Symmetry sectors of the t–J model on a graph of five sites and seven bonds

The bonds ⟨ij⟩ are 1–2, 1–3, 2–3, 2–4, 2–5, 3–4, 3–5. N electrons, at most one to a site, hop with amplitude −t and interact by Σ J(Sᵢ·Sⱼ − nᵢnⱼ/4). Enclose the lowest eigenvalue E₀, and find its symmetry, for
  (a) N = 2; t = −2; J = 1
  (b) N = 2; t = −1; J = 6
  (c) N = 2; t = −1; J = 2

Bounds are rounded outwards (lower ones down, upper ones up), and the distance from E₀ to the levels of any other sector is rounded down.

(a) Label an empty site 0, and order the creation operators by site, ↑ before ↓. A symmetry relabels them, and reordering gives a sign. Take Sᶻ = 0, which every multiplet has. Split the 20 states by their signs under the site swap (1 4)(2 3), the site swap (1 4) and ↑ ↔ ↓. In a sector, the amplitudes of a few configurations fix the rest, and each row below gives Hψ at one of them.

Sector (+ + +), on ↑↓000, ↑000↓, 0↑00↓: [[2, 2, 0], [4, 0, 4], [0, 4, 2]]. Its characteristic polynomial is x³ − 4x² − 20x + 48 = (x − 6)(x − 2)(x + 4). The lowest root is −4.

Sector (+ + −), on ↑↓000, ↑00↓0, ↑000↓, 0↑↓00, 0↑00↓: [[1, 2, 2, 2, 0], [8, 0, 0, 0, 0], [4, 0, 0, 0, 4], [8, 0, 0, −1, 4], [0, 0, 4, 2, 1]]. Its polynomial is x⁵ − x⁴ − 65x³ + 25x² + 488x + 256 = (x² − x − 8)(x³ − 57x − 32). At x = −7.26 − u, x³ − 57x − 32 is −(u³ + 21.78u² + 101.1228u + 0.837…), which has no zero for u ≥ 0, and at x = −7.25 it has the other sign, about 0.17. The factor x² − x − 8 first vanishes at 1/2 − √33/2 ≈ −2.37. So the lowest root lies between −7.26 and −7.25.

Sector (+ − +), on ↑↓000: one level, −2.

Sector (+ − −), on ↑↓000: one level, −3.

Sector (− + +), on ↑↓000, 0↑↓00, 0↑00↓: [[−2, −2, 0], [−8, 0, 4], [0, 2, −2]]. Its polynomial is x³ + 4x² − 20x − 48 = (x − 4)(x + 2)(x + 6). The lowest root is −6.

Sector (− + −), on ↑↓000, 0↑00↓: [[−3, 0], [0, −3]]. Each diagonal entry, less the sizes of the rest of its row, gives the start of a Gershgorin disc: −3, −3. So no level is below −3.

Sector (− − +), on ↑↓000, ↑00↓0, ↑000↓: [[2, 2, 2], [8, 0, 0], [4, 0, 0]]. Its polynomial is x³ − 2x² − 24x = x(x − 6)(x + 4). The lowest root is −4.

Sector (− − −), on ↑↓000, ↑000↓: [[1, 2], [4, 0]]. Gershgorin's discs start at −1, −4. So no level is below −4.

So −7.26 ≤ E₀ ≤ −7.25, in sector (+ + −). Every level of the other sectors is at least 1.25 higher. Under ↑ ↔ ↓, total spin S has the sign (−1)^(N/2 − S), and only S = 0 and 1 occur. The spin is 0.

(b) Split the 20 states by their signs under the site swap (1 4)(2 3), the site swap (1 4) and ↑ ↔ ↓.

Sector (+ + +), on ↑↓000, ↑000↓, 0↑00↓: [[1, 1, 0], [2, 0, 2], [0, 2, 1]]. Gershgorin's discs start at 0, −4, −1. So no level is below −4.

Sector (+ + −), on ↑↓000, ↑00↓0, ↑000↓, 0↑↓00, 0↑00↓: [[−5, 1, 1, 1, 0], [4, 0, 0, 0, 0], [2, 0, 0, 0, 2], [4, 0, 0, −6, 2], [0, 0, 2, 1, −5]]. Its polynomial is x⁵ + 16x⁴ + 69x³ + 10x² − 272x + 96 = (x + 4)(x² + 7x − 12)(x² + 5x − 2). The factor x² + 7x − 12 first vanishes at −7/2 − √97/2 ≈ −8.42 and x² + 5x − 2 first vanishes at −5/2 − √33/2 ≈ −5.37. The lowest root is −7/2 − √97/2 ≈ −8.4244.

Sector (+ − +), on ↑↓000: one level, −1.

Sector (+ − −), on ↑↓000: one level, −7.

Sector (− + +), on ↑↓000, 0↑↓00, 0↑00↓: [[−1, −1, 0], [−4, 0, 2], [0, 1, −1]]. Gershgorin's discs start at −2, −6, −2. So no level is below −6.

Sector (− + −), on ↑↓000, 0↑00↓: [[−7, 0], [0, −7]]. Gershgorin's discs start at −7, −7. So no level is below −7.

Sector (− − +), on ↑↓000, ↑00↓0, ↑000↓: [[1, 1, 1], [4, 0, 0], [2, 0, 0]]. Gershgorin's discs start at −1, −4, −2. So no level is below −4.

Sector (− − −), on ↑↓000, ↑000↓: [[−5, 1], [2, 0]]. Gershgorin's discs start at −6, −2. So no level is below −6.

So E₀ = −7/2 − √97/2 ≈ −8.4244, in sector (+ + −). Every level of the other sectors is at least 1.42 higher. The spin is 0.

(c) Split the 20 states by their signs under the site swap (1 4)(2 3), the site swap (1 4) and ↑ ↔ ↓.

Sector (+ + +), on ↑↓000, ↑000↓, 0↑00↓: [[1, 1, 0], [2, 0, 2], [0, 2, 1]]. Gershgorin's discs start at 0, −4, −1. So no level is below −4.

Sector (+ + −), on ↑↓000, ↑00↓0, ↑000↓, 0↑↓00, 0↑00↓: [[−1, 1, 1, 1, 0], [4, 0, 0, 0, 0], [2, 0, 0, 0, 2], [4, 0, 0, −2, 2], [0, 0, 2, 1, −1]]. Its polynomial is x⁵ + 4x⁴ − 11x³ − 34x² + 8x + 32 = (x − 1)(x + 2)(x³ + 3x² − 12x − 16). At x = −4.81 − u, x³ + 3x² − 12x − 16 is −(u³ + 11.43u² + 28.5483u + 0.156…), and at x = −4.8 it is 0.128. The factor x + 2 vanishes at −2 and x − 1 vanishes at 1. So the lowest root lies between −4.81 and −4.8.

Sector (+ − +), on ↑↓000: one level, −1.

Sector (+ − −), on ↑↓000: one level, −3.

Sector (− + +), on ↑↓000, 0↑↓00, 0↑00↓: [[−1, −1, 0], [−4, 0, 2], [0, 1, −1]]. Its polynomial is x³ + 2x² − 5x − 6 = (x − 2)(x + 1)(x + 3). The lowest root is −3.

Sector (− + −), on ↑↓000, 0↑00↓: [[−3, 0], [0, −3]]. Gershgorin's discs start at −3, −3. So no level is below −3.

Sector (− − +), on ↑↓000, ↑00↓0, ↑000↓: [[1, 1, 1], [4, 0, 0], [2, 0, 0]]. Gershgorin's discs start at −1, −4, −2. So no level is below −4.

Sector (− − −), on ↑↓000, ↑000↓: [[−1, 1], [2, 0]]. Gershgorin's discs start at −2, −2. So no level is below −2.

So −4.81 ≤ E₀ ≤ −4.8, in sector (+ + −). Every level of the other sectors is at least 0.80 higher. The spin is 0.